Six-state clock model on the stretched triangular lattice, with J₁, J₂, J₃ and J₄

The infinite stretched triangular lattice consists of the integer points (x, y) with x + y even, with metric R² = x² + 5y². Each site has an angle φ that is a multiple of 60°, and H = Σ 2J cos(φᵢ − φⱼ), counting each pair once, with couplings labelled by symmetry class.

class | R² | example | pairs per site
1 | 4 | (0,0) to (2,0) | 1
2 | 6 | (0,0) to (1,1) | 2
3 | 14 | (0,0) to (3,1) | 2
4 | 16 | (0,0) to (4,0) | 1

Bound the ground-state energy per site, E₀, for (J₁, J₂, J₃, J₄) = (−8, −6, 2, 3), (6, −2, 3, −2), (5, 1, 1, 1) and (6, −5, 1, 3).

With spatial averages C = ⟨2cos(φᵢ − φⱼ)⟩, the energy per site is E = J₁C₁ + 2J₂C₂ + 2J₃C₃ + J₄C₄. An inequality that holds in every state of a small cluster can be averaged over all the cluster's symmetry images. That makes it a linear constraint on these moments in any configuration, periodic or not. Below, a, b, c, … are the values on a cluster's sites, in order, and brackets give the classes of their pairs. Each step adds a constraint that the last optimum violates, and minimizes E again. The steps were picked from a wider search, with the final certificate known.

For (−8, −6, 2, 3), E = −8C₁ − 12C₂ + 4C₃ + 3C₄. Term by term, E ≥ −54 at the moments (C₁, C₂, C₃, C₄) = (2, 2, −2, −2).
On the triangle a (−2,0), b (0,0), c (1,1) [ab in class 1; bc in 2; ac in 3], with [ab] for 2cos(a − b), −[ab] + [ac] − 2[bc] ≥ −4 in all 6³ states, so L₁ = 4 − C₁ − 2C₂ + C₃ ≥ 0. It was −4 at the last optimum; now linear programming gives E ≥ −38 at (2, 2, 2, −2).
On the straight row a (−2,0), b (0,0), c (2,0) [ab, bc in 1; ac in 4], −[ab] + 2[ac] − [bc] ≥ −4 in all 6³ states, so L₂ = 2 − C₁ + C₄ ≥ 0. It was −2; now E ≥ −32 at (2, 2, 2, 0).
On (0,0), (4,0), (1,1) [ac in 2; bc in 3; ab in 4], [ab] − 2[ac] − [bc] ≥ −4 in all 6³ states, so L₃ = 4 − 2C₂ − C₃ + C₄ ≥ 0. It was −2; now E ≥ −30 at (2, 3/2, 1, 0).
On the sites of L₂, −3[ab] + 2[ac] − 3[bc] ≥ −8 in all 6³ states, so L₄ = 4 − 3C₁ + C₄ ≥ 0. It was −2; now E ≥ −29 at (1, 3/2, 0, −1).
The certificate is E + 29 = 5L₁ + (3/2)L₂ + L₃ + (1/2)L₄, in which no term is negative. From above, a search of periodic cells suggests φ = 300° where x − y ≡ 0 mod 12; φ = 240° for 2; φ = 180° for 4; φ = 120° for 6; φ = 60° for 8; otherwise φ = 0° (6-site cell). Per cell 2cos(φᵢ − φⱼ) sums to 6 over 6, 18 over 12, 0 over 12 and −6 over 6 pairs, which matches the optimum, so E₀ = −29.
Relative to the ordering energy (a uniformly random configuration’s energy minus this one’s), 29, the gap went 86%, 31%, 10%, 3.4%, 0, and dropping one constraint reopens it to 48% (L₁), 3.4% (L₂), 6.9% (L₃) or 3.4% (L₄). For general couplings the multipliers are (2J₃ − J₂)/2 on L₁, (J₁ + J₂ + 4J₃ + 3J₄)/2 on L₂, (−J₂ − 2J₃)/2 on L₃ and (−J₁ − 2J₃ − J₄)/2 on L₄. Varying J₄ alone, the proof holds for 2 ≤ J₄ ≤ 4. Below 2 the structure is beaten by φ = 0° everywhere, with moments (2, 2, 2, 2).

For (6, −2, 3, −2), E = 6C₁ − 4C₂ + 6C₃ − 2C₄. With L₁ to L₄, E ≥ −36 at (−2, 2, −2, 2).
On (0,0), (2,0), (1,1) [ab in 1; ac, bc in 2], 2[ab] − [ac] − [bc] ≥ −4 in all 6³ states, so L₅ = 2 + C₁ − C₂ ≥ 0. It was −2; now E ≥ −28 at (−2, 0, −2, 2).
On the sites of L₃, −[ab] − [ac] + 2[bc] ≥ −4 in all 6³ states, so L₆ = 4 − C₂ + 2C₃ − C₄ ≥ 0. It was −2; now E ≥ −24 at (−2, 0, −2, 0).
On the sites of L₁, 2[ab] + [ac] + [bc] ≥ −4 in all 6³ states, so L₇ = 4 + 2C₁ + C₂ + C₃ ≥ 0. It was −2; now E ≥ −64/3 at (−4/3, 2/3, −2, −2/3).
On the sites of L₂, 3[ab] + 2[ac] + 3[bc] ≥ −8 in all 6³ states, so L₈ = 4 + 3C₁ + C₄ ≥ 0. It was −2/3; now E ≥ −21 at (−3/2, 1/2, −3/2, 1/2).
On a (0,0), b (2,0), c (−1,1), d (3,1) [ab in 1; ac, bd in 2; ad, bc in 3; cd in 4], 6[ab] + [ac] + 4[ad] + 4[bc] + [bd] − 2[cd] ≥ −20 in all 6⁴ states, so L₉ = 10 + 3C₁ + C₂ + 4C₃ − C₄ ≥ 0. It was −1/2; now E ≥ −62/3 at (−4/3, 2/3, −5/3, 0).
On a (−2,0), b (0,0), c (2,0), d (1,1) [ab, bc in 1; bd, cd in 2; ad in 3], 3[ab] + 3[ad] + [bc] + [bd] − [cd] ≥ −10 in all 6⁴ states, so L₁₀ = 10 + 4C₁ + 3C₃ ≥ 0. It was −1/3; now E ≥ −144/7 at (−10/7, 4/7, −10/7, 4/7).
On a (−2,0), b (0,0), c (2,0), d (−1,1), e (1,1), add these lines, whose means follow the arrows:
  [ab] + [bc] + [de] → 3C₁
  [ae] + [cd] → 2C₃
Over 6⁵ states the least sum is −7, so L₁₁ = 7 + 3C₁ + 2C₃ ≥ 0. It was −1/7; now E ≥ −41/2 at (−3/2, 1/2, −5/4, 1).
The certificate is E + 41/2 = 3L₅ + (3/2)L₆ + (1/2)L₉ + (1/2)L₁₁. Take φ = 300° where 5x − y ≡ 0, 2 mod 24; φ = 240° for 20, 22; φ = 180° for 16, 18; φ = 120° for 12, 14; φ = 60° for 8, 10; otherwise φ = 0° (12-site cell). Per cell 2cos(φᵢ − φⱼ) sums to −18 over 12, 12 over 24, −30 over 24 and 12 over 12 pairs, which matches the optimum, so E₀ = −41/2.
Relative to the ordering energy, 41/2, the gap went 76%, 37%, 17%, 4.1%, 2.4%, 0.81%, 0.35%, 0, and dropping one constraint reopens it to 17% (L₅), 20% (L₆), 0.81% (L₉) or 0.35% (L₁₁). As C₂ = 1/2 − (1/2)L₆ + (1/2)L₉ − (1/2)L₁₁, any configuration within ε of E₀ has 1/2 − ε ≤ C₂ ≤ 1/2 + ε.

For (5, 1, 1, 1), E = 5C₁ + 2C₂ + 2C₃ + C₄. With L₁ to L₁₁, E ≥ −32/3 at (−2/3, −2, −2/3, −2).
On the sites of L₁₁, add:
  2[de] + [ab] + [bc] → 4C₁
  2([ad] + [ce]) + [bd] + [be] → 6C₂
  2([ae] + [cd]) → 4C₃
  2[ac] → 2C₄
Over 6⁵ states the least sum is −8, so L₁₂ = 4 + 2C₁ + 3C₂ + 2C₃ + C₄ ≥ 0. It was −20/3; now E ≥ −98/11 at (−17/11, 3/11, −13/11, 7/11).
On a (−2,0), b (0,0), c (2,0), d (4,0), e (1,1), add:
  14[bc] + 9([ab] + [cd]) → 32C₁
  3([be] + [ce]) → 6C₂
  2([ae] + [de]) → 4C₃
  5([ac] + [bd]) → 10C₄
Over 6⁵ states the least sum is −44, so L₁₃ = 22 + 16C₁ + 3C₂ + 2C₃ + 5C₄ ≥ 0. It was −12/11; now E ≥ −35/4 at (−3/2, 1/4, −5/4, 3/4).
On the sites of L₁₁, add:
  3([ab] + [bc]) + 2[de] → 8C₁
  3([bd] + [be]) + 2([ad] + [ce]) → 10C₂
  2([ae] + [cd]) → 4C₃
  2[ac] → 2C₄
Over 6⁵ states the least sum is −12, so L₁₄ = 6 + 4C₁ + 5C₂ + 2C₃ + C₄ ≥ 0. It was −1/2; now E ≥ −43/5 at (−7/5, 2/5, −7/5, 2/5).
The certificate is E + 43/5 = (8/15)L₁₁ + (1/30)L₁₂ + (2/15)L₁₃ + (3/10)L₁₄. Take φ = 180° where x ≡ 0 mod 5; φ = 120° for 1; φ = 60° for 2; otherwise φ = 300° (5-site cell). Per cell 2cos(φᵢ − φⱼ) sums to −7 over 5, 4 over 10, −14 over 10 and 2 over 5 pairs, which matches the optimum, so E₀ = −43/5.
Relative to the ordering energy, 43/5, the gap went 24%, 3.6%, 1.7%, 0, and dropping one constraint reopens it to 0.64% (L₁₁), 0.42% (L₁₂), 1.3% (L₁₃) or 1.7% (L₁₄). The simpler choice of φ = 240° where x − y ≡ 0 mod 4; otherwise φ = 60° (2-site cell) has moments (−2, 0, 0, 2), so the certificate's nonzero terms are L₁₁ = 1 and L₁₂ = 2, and it lies (8/15)·1 + (1/30)·2 = 3/5 above the lower bound.

For (6, −5, 1, 3), E = 6C₁ − 10C₂ + 2C₃ + 3C₄. With L₁ to L₁₄, E ≥ −82/3 at (−2/3, 4/3, −2, −2).
On the sites of L₅, 2[ab] − 3[ac] − 3[bc] ≥ −8 in all 6³ states, so L₁₅ = 4 + C₁ − 3C₂ ≥ 0. It was −2/3; now E ≥ −226/9 at (−2/3, 10/9, −2, −2).
On the sites of L₂, [ab] + 2[ac] + [bc] ≥ −4 in all 6³ states, so L₁₆ = 2 + C₁ + C₄ ≥ 0. It was −2/3; now E ≥ −116/5 at (−2/5, 6/5, −2, −8/5).
On the sites of L₃, [ab] + [ac] + 2[bc] ≥ −4 in all 6³ states, so L₁₇ = 4 + C₂ + 2C₃ + C₄ ≥ 0. It was −2/5; now E ≥ −23 at (−1, 1, −2, −1).
The certificate is E + 23 = (7/2)L₁₅ + (5/2)L₁₆ + (1/2)L₁₇ + (2 + C₃). Take φ = 300° where x ≡ 0 mod 6; φ = 240° for 5; φ = 180° for 4; φ = 120° for 3; φ = 60° for 2; otherwise φ = 0° (6-site cell). Per cell 2cos(φᵢ − φⱼ) sums to −6 over 6, 12 over 12, −24 over 12 and −6 over 6 pairs, which matches the optimum, so E₀ = −23.
Relative to the ordering energy, 23, the gap went 19%, 9.2%, 0.87%, 0, and dropping one constraint reopens it to 12% (L₁₅), 5.3% (L₁₆) or 0.87% (L₁₇). For general couplings the multipliers are (J₄ − J₁ − 2J₂)/2 on L₁₅, (3J₁ + 2J₂ − J₄)/2 on L₁₆, (3J₄ − 3J₁ − 2J₂)/2 on L₁₇ and 3J₁ + 2J₂ + 2J₃ − 3J₄ on (2 + C₃). Varying J₄ alone, the proof holds for 8/3 ≤ J₄ ≤ 10/3.

The searches whose results were kept took 0.4 s.